Exactly solvable pieces for the spin-2 Heisenberg model on a modulated body-centred cubic lattice, J = (1, 1/2)

Spins 2 sit on an infinite body-centred cubic lattice with a periodic pattern of couplings. Its 3D cell has four sites (A1 to A4), and A2(0,−1,0) is A2 shifted by (0,−1,0) cells. Each cell's 16 bonds form two symmetry classes:
class 1, J₁ = 1: A1–A2, A1–A2(0,−1,0), A1–A4, A1–A4(−1,0,0), A2–A3, A2–A3(−1,0,0), A3–A4(0,0,1), A3–A4(0,1,1) (making a connected net)
class 2, J₂ = 1/2: A1–A2(−1,0,0), A1–A2(−1,−1,0), A1–A4(0,−1,0), A1–A4(−1,−1,0), A2–A3(0,−1,0), A2–A3(−1,−1,0), A3–A4(1,0,1), A3–A4(1,1,1) (making a connected net)
H = Σ J Sᵢ·Sⱼ counts each bond once, with ħ = 1. Bound the ground-state energy per site, e.

Decimal bounds are rounded outwards (lower ones down, upper ones up). Gaps and percentages come from the printed numbers.

Let cₖ be the mean of ⟨S·S⟩ over class k. The classes have 2 and 2 bonds per site, so e = 2c₁ + c₂. An operator inequality on a small piece, averaged over its symmetry copies, constrains c₁ and c₂ in any state. Minimizing e under such constraints gives a lower bound. A piece's sites are numbered as listed, and a sum of spins shares its letter with its quantum number.

Single bonds allow −6 ≤ c₁, c₂ ≤ 4, so e ≥ −18, with the optimum c = (−6, −6).

Stars.
(a) On the four-arm star {A1, A2, A4, A2(0,−1,0), A4(−1,0,0)}, K = S₂+S₃+S₄+S₅ and T = S₁+K give S₁·K = (1/2)T(T+1) − (1/2)K(K+1) − 3, with minimum −18 at (K, T) = (8, 6) (next −16 at (7, 5), then −14 at (6, 4)). Its four bonds of class 1 give 4c₁ ≥ −18, which the last optimum's −24 violates.
(b) On the eight-arm star {A1, A2, A4, A2(−1,0,0), A2(0,−1,0), A4(−1,0,0), A4(0,−1,0), A2(−1,−1,0), A4(−1,−1,0)}, K = S₂+…+S₉ and T = S₁+K give S₁·K = (1/2)T(T+1) − (1/2)K(K+1) − 3, with minimum −34 at (K, T) = (16, 14) (next −32 at (15, 13), then −30 at (14, 12)). Its bonds 1–2, 1–3, 1–5, 1–6 (class 1) and 1–4, 1–7, 1–8, 1–9 (class 2) give 4c₁ + 4c₂ ≥ −34, which the last optimum's −48 violates.
By (a) and (b), e = (1/4)(4c₁) + (1/4)(4c₁ + 4c₂) ≥ −9/2 − 17/2 = −13, now at c = (−9/2, −4).

Complete multipartite pieces.
(c) On the complete bipartite graph of 2 + 3 sites {A1, A1(1,0,0), A2, A4, A2(0,−1,0)}, K = S₁+S₂, L = S₃+S₄+S₅ and T = K+L give K·L = (1/2)T(T+1) − (1/2)L(L+1) − (1/2)K(K+1), with minimum −28 at (K, L, T) = (4, 6, 2) (next −25 at (4, 6, 3)). Its bonds 1–3, 1–4, 1–5, 2–4 (class 1) and 2–3, 2–5 (class 2) give 4c₁ + 2c₂ ≥ −28, which the last optimum's −26 satisfies.
They gain nothing, as c = (−9/2, −4) still satisfies all 5 inequalities kept for these pieces. The others aren't listed here.

Trial states give upper bounds.
Put A2 and A4 down and A1 and A3 up in every cell. Then 8 of 8 and 8 of 8 bonds are antiparallel, so c = (−4, −4) and e ≤ −12.
On each antiparallel bond, with i up and j down, now apply exp(−2iθ SˣᵢSʸⱼ), and write s = sin θ, u = cos θ. These gates commute, and a partner of spin S shortens a site's mean spin by u^(2S). Summing 2S over a site's partners gives m = 32. With g = uᵐ⁻¹, a gated bond's ⟨S·S⟩ is multiplied by gᵢgⱼ + s(gᵢ + gⱼ):
  c₁ = −4u⁶² − 8su³¹
  c₂ = −4u⁶² − 8su³¹
At s = 0.03, c ≈ (−4.12657, −4.12657) and e ≤ −12.3797.

Each row keeps the pieces above it, except in the last column. Gaps run from the exact fractions above to the −12.3797 of the gated state, relative to its magnitude.
pieces added | inequalities kept for these pieces (the strongest for each left side) | e ≥ | gap | e ≥ from these and single bonds
single bonds | 4 | −18.0000 | 45% | −18.0000
stars | 7 | −13.0000 | 5.0% | −13.0000
complete multipartite pieces | 5 | −13.0000 | 5.0% | −14.0000
The last column also rests on:
  for complete multipartite pieces, e = (1/2)(4c₁ + 2c₂) ≥ −14
Of the inequalities kept in all rows together, nine aren't printed above, as no bound in the table needs them.

So −13.0000 ≤ e ≤ −12.3797. The gated state leaves slack 1.4937 in (a) and 0.9874 in (b). Multiplied by 1/4 and 1/4, that is 60% and 40% of the gap of 0.6203. With e ≤ −12.3797, the inequalities above force −4.500 ≤ c₁ ≤ −3.879; −4.621 ≤ c₂ ≤ −3.379.

Varying J₂ alone also uses:
  4c₂ ≥ −18, from equal weights on the four-arm star {A1, A2(−1,0,0), A4(0,−1,0), A2(−1,−1,0), A4(−1,−1,0)}
The bound is then a broken line:
J₂ | optimal c | e ≥
0 to 1 | (−9/2, −4) | −9 − 8J₂
1 to 2 | (−4, −9/2) | −8 − 9J₂